Raising a lower bound with T1 and T2 operators, a few at a time: H₄⁻ as a rhombus with sides of 1.45 Å and an angle of 62° at atoms 1 and 3

H₄⁻, as a rhombus with sides of 1.45 Å and an angle of 62° at atoms 1 and 3. We keep all 5 electrons, in 4 localized ROHF/cc-pVDZ orbitals of the doublet. Filled in the mean field: 1 = σ(H2–H1–H4), 2 = σ(H2–H3–H4). Half filled: 3 = s(H2) − s(H4). Empty: 4 = s(H1) − s(H2) + s(H3) − s(H4).

Let a_p and b_p remove an up and a down electron from orbital p, and E_pq = a_p†a_q + b_p†b_q. Then H = Σ h_pq E_pq + ½ Σ (pq|rs) (E_pq E_rs − δ_qr E_ps) is defined by these rounded integrals, with h_pq = h_qp and (pq|rs) = (qp|rs) = (rs|pq). Any others are set to zero. That can drop small repulsion integrals, apart from their mean field, which we add to h. With that and the rounding, this H is only a model of the active space. Energies are in millihartree.
h11 = −1503, h22 = −1503, h33 = −1307, h44 = −1195, h12 = −173, h14 = 63, h24 = 63
(11|11) = 477, (11|22) = 278, (11|33) = 341, (11|44) = 397, (22|22) = 477, (22|33) = 341, (22|44) = 397, (33|33) = 407, (33|44) = 369, (44|44) = 436
(12|12) = 20, (13|13) = 51, (14|14) = 96, (23|23) = 51, (24|24) = 96, (34|34) = 70
(11|12) = 12, (11|14) = 72, (11|24) = −68, (22|12) = 12, (22|14) = −68, (22|24) = 72, (33|12) = 44, (33|14) = −51, (33|24) = −51, (44|12) = 14, (44|14) = −2, (44|24) = −2
(12|14) = −26, (12|24) = −26, (13|23) = 41, (13|34) = −53, (14|24) = −20, (23|34) = −53

E₀ is the lowest energy of this finite-basis H for 5 electrons with total spin 1/2. ⟨H⟩ is linear in the moments γ_pq = ⟨E_pq⟩ and Γ(pq|rs) = ⟨E_pq E_rs⟩ − δ_qr γ_ps, the spin-free one- and two-electron reduced density matrices (RDMs). As H is real, we can take the state to be real, with γ_pq = γ_qp and Γ(pq|rs) = Γ(rs|pq) = Γ(qp|sr). Minimizing ⟨H⟩ over all values of the moments that meet a chosen set of necessary conditions is a semidefinite program, and gives a lower bound (the variational 2-RDM method, or bootstrap).

Our operators are the excitations E_pq, the triplet excitations M_pq = √6 b_p†a_q, the singlet pairs S_pq = b_q a_p + b_p a_q, the triplet pairs T_pq = √6 a_q a_p, the hole pairs S† and T†, and c_p = √2 a_p and c†. The square roots only clear fractions. Averaging a state over all directions of its spin leaves γ and Γ unchanged, so we always do so, for trial states too. Then γ and Γ determine the averages of our operators' products, through ⟨a_p†a_q⟩ = γ_pq/2, ⟨a_p†b_r†b_s a_q⟩ = [2Γ(pq|rs) + Γ(ps|rq)]/6 and ⟨a_p†a_r†a_s a_q⟩ = [Γ(pq|rs) − Γ(ps|rq)]/6, and the same with a and b exchanged.

The N-representability conditions that we impose are:
- Sum rules, two for the number of electrons and one for the total spin: Σ γ_pp = 5, Σ_r Γ(pq|rr) = 4γ_pq and Σ Γ(pq|qp) = −4.
- The square O†O has ⟨O†O⟩ ≥ 0 for every real combination O of the operators in a chosen basis, so that their moment matrix ⟨A†B⟩ is positive semidefinite. It has a block for each type of operator, and the constant 1 counts as type E. Complete blocks give the P (S, T), Q (S†, T†) and G (E, M) conditions.

For a cubic operator O, the three-body terms cancel in the anticommutator {O†, O} = O†O + OO†, which we take as its square. So ⟨{O†, O}⟩ ≥ 0 is one more condition on the same moments (Erdahl). Cubic operators in the basis get blocks of their own, with entries ⟨{A†, B}⟩. The blocks Ec and Ma hold the products E_pq c_r (spin 1/2) and M_pq a_r (spin 3/2), and if complete they give the T2 condition. Sc and Ta hold S_pq c_r (spin 1/2) and T_pq a_r (spin 3/2), and give T1. Not all are independent, as S_pq c_r + S_qr c_p + S_rp c_q = 0. As in the T2′ condition, block Ec can also take linear operators L′ and L″, through ⟨(O + L′)†(O + L′) + (O + L″)(O + L″)†⟩ ≥ 0. We still write this as ⟨{O†, O}⟩, counting L′ and L″ among O's terms and marking them, as in c1′ and c1″.

This H is small enough to diagonalize, so we do that first. To make a trial state, we take the main kets of the exact lowest state, and optimize and round their amplitudes. This trial state, which we don't normalize, gives an upper bound. In its kets, pq creates the singlet pair a_p†b_q† + a_q†b_p†, pp creates a_p†b_p†, and a lone p creates a_p†.
ψ = 200|11 22 3⟩ − 23|11 44 3⟩ − 23|22 44 3⟩ + 18|11 23 4⟩ + 18|13 22 4⟩ − 9|12 44 3⟩ + 6|11 24 3⟩ + 6|14 22 3⟩
Its energy is U ≈ −4068.904, and its correlation energy, counted from its first ket, is 38. The orbitals hold 1.96, 1.96, 1.00 and 0.08 electrons. By the gap we mean U minus the lower bound, and by a gain or loss a rise or fall of the lower bound. We also use E₀ to judge our progress and decide when to stop.

We start with every linear and quadratic operator in the basis. The bound is then −4074.46.

At each step we look for single operators or small groups that would rule out the current minimizer, and shortlist them, mainly by cheap estimates that use ψ. We try each candidate by solving again, and keep the one that raises the bound most per operator. Those that we show or work through are picked afterwards: the winner, and a sample that favours large gains and violations. Choices are made before rounding, and ties or very near ties are broken arbitrarily. Gains, losses and computed bounds follow from the rounded gaps, so a very small gain or loss shows as zero. Moments, matrix entries, weights and other diagnostics are each rounded from unrounded values, so they can disagree in the last digits, or show as zero when small. Numbers are computed in floating point unless they are called proved. Proved bounds are rounded outwards, and the windows between them come from the printed numbers, as do percentages. By the minimizer we mean the optimal moments, taken near their analytic centre if they aren't unique.

Step 1. The gap is 5.56. We try 22 candidates, and show 6.
The off-diagonal moments that lower the minimizer's energy most, relative to ψ, are γ12 = 0.020 (0.008 in ψ; coefficient −346 in ⟨H⟩, counting every term with this moment), Γ(14|14) = −0.249 (−0.218 in ψ; coefficient 96 in ⟨H⟩), Γ(24|24) = −0.249 (−0.218 in ψ; coefficient 96 in ⟨H⟩) and Γ(34|43) = −0.052 (−0.025 in ψ; coefficient 70 in ⟨H⟩).
Gains from some candidates: E13c4, E43c4 and E44c3 → 0.21; M23a4, M41a3 and M43a4 → 0.22; M33a4 and M41a4 → 0.27; M33a4, M41a4 and M42a4 → 0.77; S11c3, S13c4 and S23c4 → 0.47; S13c4 and S23c4 → 0.29.
A larger group can help where its members can't. So when progress is slow, we may also add many of a block's operators at once, and repeatedly drop those that the certificate needs least. Of the groups along the way that are small enough for one step (never over 14) and keep over 15% of the gain that the pruning starts with, we take the one that gains most per operator. Blocks that are hardly violated or lack fewer than four operators are left out. A dash means that the operators added gain too little to be worth pruning, or that pruning left no such group. In block Ec the pruning starts from only 64 of the missing operators.
block | lowest eigenvalue if complete | missing operators | gain from all | group left by pruning | its gain | per operator
Ec | −0.068 | 72 | 5.55 | E12c1, E13c4, E23c4, E24c4, E34c3, E41c3, E42c3, E43c1, E43c2, E43c4, E44c3, c2′, c1″, c2″ | 2.94 | 0.21
Ma | −0.060 | 24 | 2.63 | M33a4, M41a4, M42a4 | 0.77 | 0.26
Sc | −0.10 | 24 | 4.57 | S11c3, S23c1, S34c1, S34c2 | 1.45 | 0.36
We keep S11c3, S23c1, S34c1 and S34c2.

The dual solution is a certificate: it writes ⟨H⟩ as the bound plus nonnegative terms, such as weighted squares. A term's slack is its value in ψ, so the slacks add up to the gap and show where the bound, or ψ, falls short. In a tight certificate, an operator's square can therefore have a large weight only if the operator nearly annihilates ψ. A certificate's split into squares isn't unique, so squares that we quote in different places can come from different splits. If a square averages to −v at the minimizer, forcing it up to zero should raise the bound by about kv²/2, where k is its stiffness. A new operator often gains more than that, since it allows other squares too. One extra solve gives the stiffness of every square: 1/k = gᵀ(∇²Φ)⁻¹g, where g is the gradient of that average with respect to the independent moments, and Φ = −μ Σ log det is the interior-point solver's barrier, summed over the blocks and scalar inequalities, at the central path's point with μ = gap/200.

Step 2. The gap is 4.11. We try 23 candidates, and show 10.
Terms with most slack, taking at most one from each block: the square of E21 − 0.98 E12 + 0.3 E11 − 0.28 E14 + … with weight 32 has 1.2; the square of S34c1 − 0.61 S34c2 − 0.18 S23c1 + 0.08 S11c3 with weight 38 has 0.9.
(a) The minimizer has Γ(12|33) = 0.026 (0.008 in ψ; coefficient 88 in ⟨H⟩) and γ33 = 1.008 (1.000 in ψ). For A = S33c2, B = S33c1 and C = S44c2,
⟨{A†, A}⟩ = 8 − 4γ22 − 8γ33 + 4Γ(22|33) + 4Γ(33|33) = 0.01
⟨{A†, B}⟩ = −4γ12 + 4Γ(12|33) = 0.051, ⟨{B†, B}⟩ = 8 − 4γ11 − 8γ33 + 4Γ(11|33) + 4Γ(33|33) = 0.01
⟨{A†, C}⟩ = 4Γ(34|34) = −0.04, ⟨{B†, C}⟩ = 0, ⟨{C†, C}⟩ = 8 − 4γ22 − 8γ44 + 4Γ(22|44) + 4Γ(44|44) = 0.11
So O = A − 0.9B + 0.2C has ⟨{O†, O}⟩ = −0.085, against 0.0046 in ψ.
Adding S33c1, S33c2 and S44c2 would give the enlarged matrix the lowest eigenvalue −0.047, whose eigenvector's square has stiffness 320, which suggests a gain of 0.35. They gain 0.29, though none of them helps alone.
(b) The minimizer has Γ(33|44) = 0.104 (0.082 in ψ). For A = E43c3,
⟨{A†, A}⟩ = γ44 + Γ(33|33) − Γ(33|44) = −0.0035
So O = A has ⟨{O†, O}⟩ = −0.0035, against 0 in ψ.
Adding E43c3 would give eigenvalue −0.0035 and stiffness 2000, so we expect 0.01. It gains 0.01.
(c) The minimizer has Γ(34|43) = −0.037 (−0.025 in ψ; coefficient 70 in ⟨H⟩) and Γ(12|33) = 0.026 (0.008 in ψ; coefficient 88 in ⟨H⟩). For A = S34c2, B = S34c1, C = S23c1 and D = S12c3,
⟨{A†, A}⟩ = 4 − 2γ22 − 2γ33 − 2γ44 + Γ(22|33) + Γ(22|44) + 2Γ(33|44) + 2Γ(34|43) = 0.0792
⟨{A†, B}⟩ = −2γ12 + Γ(12|33) + Γ(12|44) = 0.0193, ⟨{B†, B}⟩ = 4 − 2γ11 − 2γ33 − 2γ44 + Γ(11|33) + Γ(11|44) + 2Γ(33|44) + 2Γ(34|43) = 0.084
⟨{A†, C}⟩ = γ14 + Γ(12|24) − Γ(13|34) − Γ(14|33) = −0.161, ⟨{B†, C}⟩ = −2γ24 + Γ(11|24) + 2Γ(23|34) + 2Γ(24|33) = 0.254, ⟨{C†, C}⟩ = 4 − 2γ11 − 2γ22 − 2γ33 + Γ(11|22) + Γ(11|33) + 2Γ(22|33) + 2Γ(23|32) = 1.933
⟨{A†, D}⟩ = γ14 − Γ(12|24) − Γ(13|34) − Γ(14|22) − Γ(14|33) = −0.167, ⟨{B†, D}⟩ = γ24 − Γ(11|24) − Γ(12|41) − Γ(23|34) − Γ(24|33) = −0.128, ⟨{C†, D}⟩ = −2 + γ11 + γ22 + γ33 − Γ(11|22) − Γ(12|21) + Γ(13|31) − Γ(22|33) − Γ(23|32) = −0.947, ⟨{D†, D}⟩ = 4 − 2γ11 − 2γ22 − 2γ33 + 2Γ(11|22) + Γ(11|33) + 2Γ(12|21) + Γ(22|33) = 1.91
So O = A − 0.7B + 0.26C + 0.17D has ⟨{O†, O}⟩ = −0.0070, against 0.032 in ψ.
Adding S12c3 would give eigenvalue −0.014 and stiffness 4600, so we expect 0.45. It gains 0.58.
Gains from other candidates: S12c3 and S22c3 → 1.01; S13c2, S13c4 and S23c4 → 0.94; S13c2 and S22c3 → 1.01; S13c4 → 0.20; S13c4 and S23c4 → 0.38; S22c3 → 0.24; S33c1 and S33c2 → 0.15.
We keep S12c3, which takes three electrons from σ(H2–H1–H4), σ(H2–H3–H4) and s(H2) − s(H4).

Step 3. The gap is 3.53. We try 22 candidates, and show 6.
Off the diagonal, the energy is lowered most by γ12 = 0.014 (0.008 in ψ; coefficient −346 in ⟨H⟩), Γ(11|24) = −0.040 (−0.052 in ψ; coefficient −136 in ⟨H⟩) and Γ(24|24) = −0.233 (−0.218 in ψ; coefficient 96 in ⟨H⟩).
The minimizer has Γ(33|44) = 0.103 (0.082 in ψ). For A = E43c3,
⟨{A†, A}⟩ = γ44 + Γ(33|33) − Γ(33|44) = −0.0049
So O = A has ⟨{O†, O}⟩ = −0.0049, against 0 in ψ.
Adding E43c3 would give eigenvalue −0.0049 and stiffness 2300, so we expect 0.03. It gains 0.04.
Other candidates:
add | lowest eigenvector of the enlarged matrix | eigenvalue −v | eigenvector's square in ψ | k | kv²/2 | gain
M12a3, M21a3, M22a3 | 0.6 M12a3 + 0.6 M22a3 + 0.5 M21a3 | −0.012 | 0.013 | 1600 | 0.12 | 0.16
S13c4, S22c3, S23c4 | 0.6 S13c4 − 0.6 S23c4 − 0.3 S34c1 + 0.3 S34c2 + … | −0.045 | 0.0069 | 1500 | 1.5 | 1.11
S14c3 | 0.8 S34c1 − 0.5 S34c2 + 0.3 S14c3 − 0.2 S23c1 + … | −0.0031 | 0.0094 | 38000 | 0.18 | 0.20
S22c3 | 0.7 S34c1 − 0.7 S34c2 − 0.2 S23c1 − 0.05 S22c3 + … | −0.0080 | 0.0028 | 55000 | 1.8 | 0.43
S33c1, S33c2 | 0.7 S33c2 − 0.7 S33c1 | −0.043 | 0 | 240 | 0.22 | 0.16
We keep S22c3, which takes three electrons from σ(H2–H3–H4) and s(H2) − s(H4).

Step 4. The gap is 3.10. We try 21 candidates, and show 8.
Slack in each block or other part of the certificate, leaving out any that rounds to zero: E 1.36, M 0.57, S 0.11, S† 0.93, Sc 0.13.
The minimizer has Γ(33|44) = 0.102 (0.082 in ψ). For A = E43c3,
⟨{A†, A}⟩ = γ44 + Γ(33|33) − Γ(33|44) = −0.0051
So O = A has ⟨{O†, O}⟩ = −0.0051, against 0 in ψ.
Adding E43c3 would give eigenvalue −0.0051 and stiffness 2500, so we expect 0.03. It gains 0.06.
Other candidates:
add | eigenvector | −v | in ψ | k | kv²/2 | gain
M13a4, M42a3, M43a4 | M43a4 + 0.07 M13a4 − 0.07 M42a3 | −0.011 | 0.016 | 520 | 0.03 | 0.07
S13c4 | 0.7 S34c2 + 0.5 S13c4 − 0.4 S34c1 + 0.2 S23c1 + … | −0.0065 | 0.0085 | 9000 | 0.19 | 0.27
S14c3 | 0.7 S34c1 − 0.6 S34c2 + 0.3 S14c3 − 0.1 S23c1 + … | −0.0041 | 0.0044 | 33000 | 0.28 | 0.27
S23c4 | 0.7 S34c1 + 0.5 S23c4 − 0.4 S34c2 − 0.2 S23c1 + … | −0.0065 | 0.0084 | 9300 | 0.20 | 0.27
S24c3 | 0.7 S34c2 − 0.6 S34c1 + 0.3 S24c3 + 0.1 S23c1 + … | −0.0041 | 0.0044 | 33000 | 0.28 | 0.27
S33c1, S33c2 | 0.7 S33c1 − 0.7 S33c2 | −0.043 | 0 | 250 | 0.23 | 0.16
S33c1, S44c1 | S33c1 + 0.2 S44c1 | −0.0059 | 0.0067 | 440 | 0.01 | 0.01
We keep S13c4. Since S13c4 takes an electron from the nearly empty orbital 4, and its adjoint puts an electron into the nearly full σ(H2–H1–H4), both nearly annihilate ψ, and its square averages to only 0.083 there. The new certificate has S13c4 in the square of S34c2 − 0.62 S34c1 + 0.47 S13c4 + 0.24 S23c1 + …, with weight 33, and its cross terms with S13c4 supply 19 of the coefficient 51 of Γ(13|31) in ⟨H⟩.

Step 5. The gap is 2.826. We try 22 candidates, and show 9.
Terms with most slack: the square of E12 − 0.95 E21 + 0.55 E14 − 1.18 + … with weight 36 has 1.3; the square of M14 + 0.95 M24 + 0.56 M21 + 0.53 M12 + … with weight 37 has 0.5.
(a) The minimizer has Γ(33|44) = 0.102 (0.082 in ψ). For A = E43c3,
⟨{A†, A}⟩ = γ44 + Γ(33|33) − Γ(33|44) = −0.007
So O = A has ⟨{O†, O}⟩ = −0.0070, against 0 in ψ.
Adding E43c3 would give eigenvalue −0.0074 and stiffness 4600, so we expect 0.13. It gains 0.114.
(b) The minimizer has Γ(12|33) = 0.024 (0.008 in ψ; coefficient 88 in ⟨H⟩) and γ33 = 1.005 (1.000 in ψ). For A = S13c4, B = S23c4, C = S11c3 and D = S22c3,
⟨{A†, A}⟩ = 4 − 2γ11 − 2γ33 − 2γ44 + 2Γ(11|33) + Γ(11|44) + 2Γ(13|31) + Γ(33|44) = 0.079
⟨{A†, B}⟩ = −2γ12 + 2Γ(12|33) + Γ(12|44) + 2Γ(13|32) = 0.073, ⟨{B†, B}⟩ = 4 − 2γ22 − 2γ33 − 2γ44 + 2Γ(22|33) + Γ(22|44) + 2Γ(23|32) + Γ(33|44) = 0.069
⟨{A†, C}⟩ = 2γ14 − 2Γ(11|14) + 2Γ(13|34) = 0.34, ⟨{B†, C}⟩ = −2Γ(12|14) = 0.00, ⟨{C†, C}⟩ = 8 − 8γ11 − 4γ33 + 4Γ(11|11) + 4Γ(11|33) = 3.90
⟨{A†, D}⟩ = −2Γ(12|42) = 0.00, ⟨{B†, D}⟩ = 2γ24 − 2Γ(22|24) + 2Γ(23|34) = 0.31, ⟨{C†, D}⟩ = 4Γ(12|12) = 0.11, ⟨{D†, D}⟩ = 8 − 8γ22 − 4γ33 + 4Γ(22|22) + 4Γ(22|33) = 3.92
So O = A − B − 0.1C + 0.1D has ⟨{O†, O}⟩ = −0.052, against 0.023 in ψ.
Adding S23c4 would give eigenvalue −0.033 and stiffness 1100, so we expect 0.60. It gains 0.406.
(c) The minimizer has Γ(12|33) = 0.024 (0.008 in ψ; coefficient 88 in ⟨H⟩) and γ33 = 1.005 (1.000 in ψ). For A = S33c1 and B = S33c2,
⟨{A†, A}⟩ = 8 − 4γ11 − 8γ33 + 4Γ(11|33) + 4Γ(33|33) = −0.01
⟨{A†, B}⟩ = −4γ12 + 4Γ(12|33) = 0.041, ⟨{B†, B}⟩ = 8 − 4γ22 − 8γ33 + 4Γ(22|33) + 4Γ(33|33) = 0.00
So O = A − B has ⟨{O†, O}⟩ = −0.092, against 0 in ψ.
Adding S33c1 and S33c2 would give eigenvalue −0.046 and stiffness 570, so we expect 0.60. They gain 0.290, and separately they gain 0.009 and 0.001.
Gains from other candidates: M12a3, M21a3 and M22a3 → 0.165; S11c2 and S44c2 → 0.024; S24c3 → 0.406; S33c1 → 0.009; S33c2 and S44c2 → 0.018; S44c3 → 0.062.
We keep S23c4. Since S23c4 takes an electron from the nearly empty orbital 4, and its adjoint puts an electron into the nearly full σ(H2–H3–H4), both nearly annihilate ψ, and its square averages to only 0.083 there. The new certificate has S23c4 in the square of S34c1 − S34c2 − 0.91 S13c4 + 0.91 S23c4 + …, with weight 8.1, and its cross terms with S23c4 supply 15 of the coefficient 51 of Γ(23|32) in ⟨H⟩.

Step 6. The gap is 2.420. We try 18 candidates, and show 7.
(a) The minimizer has Γ(12|22) = 0.003 (−0.002 in ψ; coefficient 24 in ⟨H⟩) and Γ(12|33) = 0.019 (0.008 in ψ; coefficient 88 in ⟨H⟩). For A = M12a3, B = M21a3 and C = M22a3,
⟨{A†, A}⟩ = 3γ11 − 2Γ(11|22) − 2Γ(11|33) − Γ(12|21) − Γ(13|31) + Γ(22|33) − Γ(23|32) = 0.075
⟨{A†, B}⟩ = −3Γ(12|12) = −0.085, ⟨{B†, B}⟩ = 3γ22 − 2Γ(11|22) + Γ(11|33) − Γ(12|21) − Γ(13|31) − 2Γ(22|33) − Γ(23|32) = 0.075
⟨{A†, C}⟩ = 3γ12 − 3Γ(12|22) − 2Γ(12|33) − Γ(13|32) = −0.022, ⟨{B†, C}⟩ = −3Γ(12|22) + Γ(12|33) − Γ(13|32) = 0.000, ⟨{C†, C}⟩ = 3γ22 − 3Γ(22|22) − Γ(22|33) − 2Γ(23|32) = 0.02
So O = A + 0.9B + 0.7C has ⟨{O†, O}⟩ = −0.038, against 0.025 in ψ.
Adding M12a3, M21a3 and M22a3 would give eigenvalue −0.018 and stiffness 2000, so we expect 0.32. They gain 0.464, though none of them helps alone.
(b) The minimizer has Γ(33|44) = 0.103 (0.082 in ψ). For A = E43c3,
⟨{A†, A}⟩ = γ44 + Γ(33|33) − Γ(33|44) = −0.012
So O = A has ⟨{O†, O}⟩ = −0.012, against 0 in ψ.
Adding E43c3 would give eigenvalue −0.012 and stiffness 17000, so we expect 1.2. It gains 0.381.
(c) The minimizer has Γ(12|33) = 0.019 (0.008 in ψ; coefficient 88 in ⟨H⟩) and Γ(11|33) = 1.951 (1.959 in ψ). For A = S33c1 and B = S33c2,
⟨{A†, A}⟩ = 8 − 4γ11 − 8γ33 + 4Γ(11|33) + 4Γ(33|33) = −0.02
⟨{A†, B}⟩ = −4γ12 + 4Γ(12|33) = 0.029, ⟨{B†, B}⟩ = 8 − 4γ22 − 8γ33 + 4Γ(22|33) + 4Γ(33|33) = −0.02
So O = A − B has ⟨{O†, O}⟩ = −0.10, against 0 in ψ.
Adding S33c1 and S33c2 would give eigenvalue −0.046 and stiffness 1400, so we expect 1.5. They gain 0.442, and separately they gain 0.121 and 0.121.
Gains from other candidates: M11a3, M12a3 and M21a3 → 0.464; M12a3, M21a3 and M41a3 → 0.164; S33c1 → 0.121; S33c2 → 0.121.
We keep E43c3.

Step 7. The gap is 2.039. We try 22 candidates, and show 10.
Terms with most slack: the square of E14 − E24 + 0.61 E12 − 0.61 E21 + … with weight 65 has 1.0; the square of M14 + M24 + 0.27 M12 + 0.27 M21 + … with weight 27 has 0.29; the square of S13c4 − S23c4 − 0.63 S34c1 + 0.63 S34c2 + … with weight 13 has 0.25.
add | eigenvector | −v | in ψ | k | kv²/2 | gain
E11c4, E33c4, E42c2, E44c4 | 0.8 E43c3 + 0.4 E44c4 − 0.4 E33c4 + 0.2 E11c4 + … | −0.010 | 0.0034 | 4300 | 0.22 | 0.215
M11a3, M12a3, M21a3 | 0.6 M21a3 + 0.6 M11a3 + 0.5 M12a3 | −0.015 | 0.013 | 1600 | 0.18 | 0.225
M11a3, M12a3, M21a3, M22a3 | 0.6 M12a3 + 0.6 M21a3 + 0.4 M11a3 + 0.4 M22a3 | −0.020 | 0.010 | 1800 | 0.36 | 0.375
M11a3, M12a3, M21a3, M22a3, M41a3 | 0.6 M21a3 + 0.6 M12a3 + 0.5 M11a3 + 0.3 M22a3 + … | −0.024 | 0.0070 | 1800 | 0.52 | 0.551
M12a3, M21a3, M22a3 | 0.6 M12a3 + 0.6 M22a3 + 0.5 M21a3 | −0.015 | 0.013 | 1600 | 0.18 | 0.225
S11c2, S22c1, S33c1, S44c1, S44c2 | 0.7 S44c1 + 0.6 S44c2 + 0.3 S33c1 + 0.1 S22c1 + … | −0.060 | 0.0023 | 410 | 0.74 | 0.964
S11c2, S22c1, S44c1, S44c2 | 0.7 S44c1 + 0.7 S44c2 + 0.1 S11c2 + 0.1 S22c1 | −0.055 | 0.0025 | 350 | 0.53 | 0.545
S33c1, S33c2 | 0.7 S33c1 − 0.7 S33c2 | −0.026 | 0 | 530 | 0.18 | 0.061
S33c1, S33c2, S44c1 | 0.7 S33c1 − 0.7 S33c2 + 0.1 S44c1 | −0.029 | 0.0025 | 510 | 0.21 | 0.086
S33c1, S33c2, S44c2 | 0.7 S33c2 − 0.7 S33c1 + 0.1 S44c2 | −0.029 | 0.0025 | 510 | 0.21 | 0.086
We keep S11c2, S22c1, S33c1, S44c1 and S44c2. To see why S44c2 and S11c2 go together, note that S44c2|22 44 3⟩ = S11c2|11 22 3⟩. These kets have amplitudes −23 and 200 in ψ, so they cancel in S44c2 + 0.12 S11c2. Its square averages to 0.016 in ψ, against 0.12 for S44c2 alone. The new certificate has S11c2 in the square of S44c1 + 0.59 S44c2 + 0.32 S33c1 + 0.11 S11c2 + …, with weight 23, and its cross terms with S11c2 supply −19 of the coefficient −40 of Γ(14|24) in ⟨H⟩.

Step 8. The gap is 1.075. We try 16 candidates, and show 9.
Terms with most slack: the square of M14 + 0.99 M24 + 0.33 M21 + 0.32 M12 + … with weight 39 has 0.29; the square of S23c4 − S13c4 + 0.59 S34c1 − 0.59 S34c2 + … with weight 13 has 0.22.
add | eigenvector | −v | in ψ | k | kv²/2 | gain
E11c4, E12c4, E21c4, E22c4, E31c3 | 0.7 E21c4 − 0.6 E12c4 + 0.2 E11c4 − 0.2 E22c4 + … | −0.0028 | 0.015 | 3100 | 0.012 | 0.012
M13a4, M23a4, M41a3, M42a3, M43a4 | M43a4 − 0.05 M42a3 + 0.05 M23a4 − 0.05 M41a3 + … | −0.017 | 0.0003 | 3900 | 0.56 | 0.393
M23a4, M41a3, M43a4 | M43a4 + 0.06 M23a4 − 0.06 M41a3 | −0.0030 | 0.016 | 2800 | 0.013 | 0.013
S11c4 | 0.8 S44c1 + 0.4 S44c2 + 0.3 S33c1 − 0.07 S11c4 + … | −0.00058 | 0.0024 | 64000 | 0.011 | 0.016
S11c4, S14c2, S22c4, S24c1 | 0.6 S24c1 − 0.5 S14c2 − 0.4 S44c1 + 0.4 S22c4 + … | −0.0081 | 0.0015 | 1300 | 0.043 | 0.053
S14c2 | 0.8 S44c1 + 0.5 S14c2 + 0.3 S33c1 + 0.2 S44c2 + … | −0.0022 | 0.0048 | 6300 | 0.015 | 0.023
S14c2, S22c4, S24c1 | 0.7 S44c1 − 0.5 S24c1 + 0.3 S14c2 + 0.2 S33c1 + … | −0.0052 | 0.0049 | 1100 | 0.015 | 0.028
S24c1 | 0.8 S44c1 − 0.5 S24c1 − 0.3 S44c2 + 0.2 S33c1 + … | −0.0029 | 0.0058 | 1500 | 0.006 | 0.009
S33c2 | S44c2 + 0.3 S33c2 + 0.1 S11c2 + 0.09 S44c1 + … | −0.0026 | 0.0020 | 4200 | 0.014 | 0.032
We keep M13a4, M23a4, M41a3, M42a3 and M43a4.

Step 9. The gap is 0.682. We try 16 candidates, and show 8.
Terms with most slack: the square of M14 + M24 + 0.37 M21 + 0.37 M12 + … with weight 55 has 0.29; the square of S34c1 − S34c2 − 0.25 S23c1 − 0.12 S12c3 + … with weight 38 has 0.15.
(a) The minimizer has Γ(22|44) = 0.0918 (0.0936 in ψ) and Γ(14|14) = −0.225 (−0.218 in ψ; coefficient 96 in ⟨H⟩). For A = S44c2, B = S11c2, C = S12c4 and D = S22c1,
⟨{A†, A}⟩ = 8 − 4γ22 − 8γ44 + 4Γ(22|44) + 4Γ(44|44) = 0.11762
⟨{A†, B}⟩ = 4Γ(14|14) = −0.89860, ⟨{B†, B}⟩ = 8 − 8γ11 − 4γ22 + 4Γ(11|11) + 4Γ(11|22) = 7.6275
⟨{A†, C}⟩ = 2γ14 − 2Γ(12|24) − 2Γ(14|22) − 2Γ(14|44) = −0.00626, ⟨{B†, C}⟩ = 2γ14 − 2Γ(11|14) + 2Γ(12|24) = 0.0560, ⟨{C†, C}⟩ = 4 − 2γ11 − 2γ22 − 2γ44 + 2Γ(11|22) + Γ(11|44) + 2Γ(12|21) + Γ(22|44) = 0.033
⟨{A†, D}⟩ = −4Γ(14|24) = −0.3040, ⟨{B†, D}⟩ = 4γ12 − 4Γ(11|12) − 4Γ(12|22) = 0.043, ⟨{C†, D}⟩ = 2γ24 + 2Γ(12|41) − 2Γ(22|24) = 0.056, ⟨{D†, D}⟩ = 8 − 4γ11 − 8γ22 + 4Γ(11|22) + 4Γ(22|22) = 7.627
So O = A + 0.12B − 0.08C + 0.04D has ⟨{O†, O}⟩ = −0.00013, against 0.0017 in ψ.
Adding S12c4 would give eigenvalue −0.00039 and stiffness 120000, so we expect 0.009. It gains 0.014.
(b) The minimizer has Γ(12|12) = 0.0266 (0.0251 in ψ; coefficient 20 in ⟨H⟩) and Γ(12|44) = 0.0250 (0.0273 in ψ; coefficient 28 in ⟨H⟩). For A = M12a3, B = M21a3 and C = M43a4,
⟨{A†, A}⟩ = 3γ11 − 2Γ(11|22) − 2Γ(11|33) − Γ(12|21) − Γ(13|31) + Γ(22|33) − Γ(23|32) = 0.08418
⟨{A†, B}⟩ = −3Γ(12|12) = −0.07994, ⟨{B†, B}⟩ = 3γ22 − 2Γ(11|22) + Γ(11|33) − Γ(12|21) − Γ(13|31) − 2Γ(22|33) − Γ(23|32) = 0.08390
⟨{A†, C}⟩ = Γ(12|44) + 2Γ(14|42) = −0.00911, ⟨{B†, C}⟩ = Γ(12|44) + 2Γ(14|42) = −0.00911, ⟨{C†, C}⟩ = 3γ44 − Γ(33|44) − 2Γ(34|43) − 3Γ(44|44) = 0.0379
So O = A + B + 0.5C has ⟨{O†, O}⟩ = −0.00055, against 0 in ψ.
Adding M12a3 and M21a3 would give eigenvalue −0.0021 and stiffness 17000, so we expect 0.037. They gain 0.107, and separately they gain 0.001 and 0.001.
Gains from other candidates: M11a3 and M22a3 → 0.009; S11c4 → 0.007; S11c4, S14c2 and S22c4 → 0.021; S14c2 → 0.003; S24c1 → 0.006; S33c2 → 0.003.
We keep M12a3 and M21a3.

Step 10. The gap is 0.575. We try 16 candidates.
Slack by part: E 0.02, M 0.18, S† 0.11, Ma 0.01, Sc 0.26.
As a check, we then solve for each operator not yet in block Ma, with these gains: M11a2 → 0.000; M11a3 → 0.002; M11a4 → 0.000; M12a4 → 0.000; M21a2 → 0.000; M21a4 → 0.000; M22a3 → 0.002; M22a4 → 0.000; M31a2 → 0.000; M31a3 → 0.000; M31a4 → 0.000; M32a3 → 0.000; M32a4 → 0.000; M33a4 → 0.000; M41a2 → 0.000; M41a4 → 0.000; M42a4 → 0.000.
And for each not yet in block Sc: S11c4 → 0.003; S12c4 → 0.009; S13c2 → 0.000; S14c2 → 0.000; S14c3 → 0.000; S22c4 → 0.004; S24c1 → 0.000; S24c3 → 0.000; S33c2 → 0.005; S33c4 → 0.000; S44c3 → 0.000.
The best of these is also the best of our candidates. We keep S12c4.

At step 10 we also tried adding many operators at once and pruning them, but got no better small group. With 22 operators added, the bound is −4069.470 and the gap is 0.566. We stop here, after trying two more steps and undoing them, because they gain little per operator. The first one's best candidate, S11c4, S14c2 and S22c4, would gain 0.016, which is only 0.0053 per operator. Adding many operators at once and pruning them gives no better small group.

To judge what completing one block would gain, we can add up kv²/2 over the negative eigenvectors that it would have at the last minimizer:
block | lowest eigenvalue | Σ kv²/2 | gain
Ec | −0.0031 | 0.40 | 0.558
Ma | −0.00065 | 0.002 | 0.009
Sc | −0.0018 | 0.007 | 0.019
Ta | 0.015 | 0 | 0.000
Completing every cubic block would leave a gap of 0.008.

A cheaper search takes the candidate with the highest score per operator at each step, without trying the others. Let −v be the lowest eigenvalue that the candidate's block would have at the minimizer, and s the average in ψ of that eigenvector's square. To offset the factors √6, we divide the violations in blocks Ma and Ta by 1.5 before comparing them. From the same start, each score picks up to 14 operators, and stops sooner if it finds no candidate that fits. These are its picks, and the gap after each:
By the violation v: S13c4, S22c3 and S23c4 → 5.09; S13c2, S34c1 and S34c2 → 3.73; S33c1 and S33c2 → 3.35; S23c1 → 2.773; S11c3 → 1.978; S11c2 and S44c2 → 1.641; S22c1 and S44c1 → 1.043.
By the relative violation v/(v + s): S11c2, S33c2 and S44c2 → 5.32; S22c1 → 5.21; S33c1 → 4.98; S44c1 → 4.85; S14c2 → 4.84; M12a3 and M21a3 → 4.80; M43a4 → 4.78; M22a3 → 4.54; M11a3 → 3.90; E13c3 and E23c3 → 3.89.
By their product v²/(v + s): S11c2, S33c1, S33c2 and S44c2 → 5.06; S22c1 and S44c1 → 4.85; S11c3, S23c1, S34c1 and S34c2 → 3.06; S13c4, S22c3 and S23c4 → 1.926; S13c2 → 1.043.
By the estimate kv²/2, capped at gap × v/(v + s): M33a4, M41a4 and M42a4 → 4.79; S33c1 and S33c2 → 4.38; S11c2, S22c1 and S44c1 → 3.98; S13c2, S23c1, S34c1 and S34c2 → 3.09; S22c3 → 2.685; S11c3 → 2.310.
The search above, which also tried larger groups, and added many operators at once and pruned them, left 1.075 after 14 operators.

The sum-of-squares certificate for the conditions that we chose, rounded to rational numbers and verified in exact arithmetic, proves E₀ ≥ −4069.470. These are some of its main squares:
weight | operator | slack
50 | S13† + S23† − 0.3 S34† | 0.11
44 | S11† + 0.63 S22† + 0.47 S33† + 0.19 S44† + … | 0.004
35 | M14 + M24 + 0.44 M21 + 0.44 M12 + … | 0.17
45 | M43a4 − 0.55 M21a3 − 0.55 M12a3 + 0.07 M13a4 + … | 0.004
34 | S34c1 − S34c2 − 0.25 S23c1 − 0.13 S12c3 + … | 0.14
25 | S44c1 + 0.94 S44c2 + 0.3 S33c1 + 0.15 S22c1 + … | 0.12
Note that S44c1|11 44 3⟩ = S22c1|11 22 3⟩. These kets have amplitudes −23 and 200 in ψ, so they cancel in S44c1 + 0.12 S22c1. Its square averages to 0.016 in ψ, against 0.12 for S44c1 alone.

With the trial state, we have proved −4069.470 ≤ E₀ ≤ −4068.903, a window of 0.567, or 1.5% of ψ's correlation energy. Our earlier diagonalization gave E₀ ≈ −4068.912, so the lower bound is off by 0.558 and the upper by 0.009.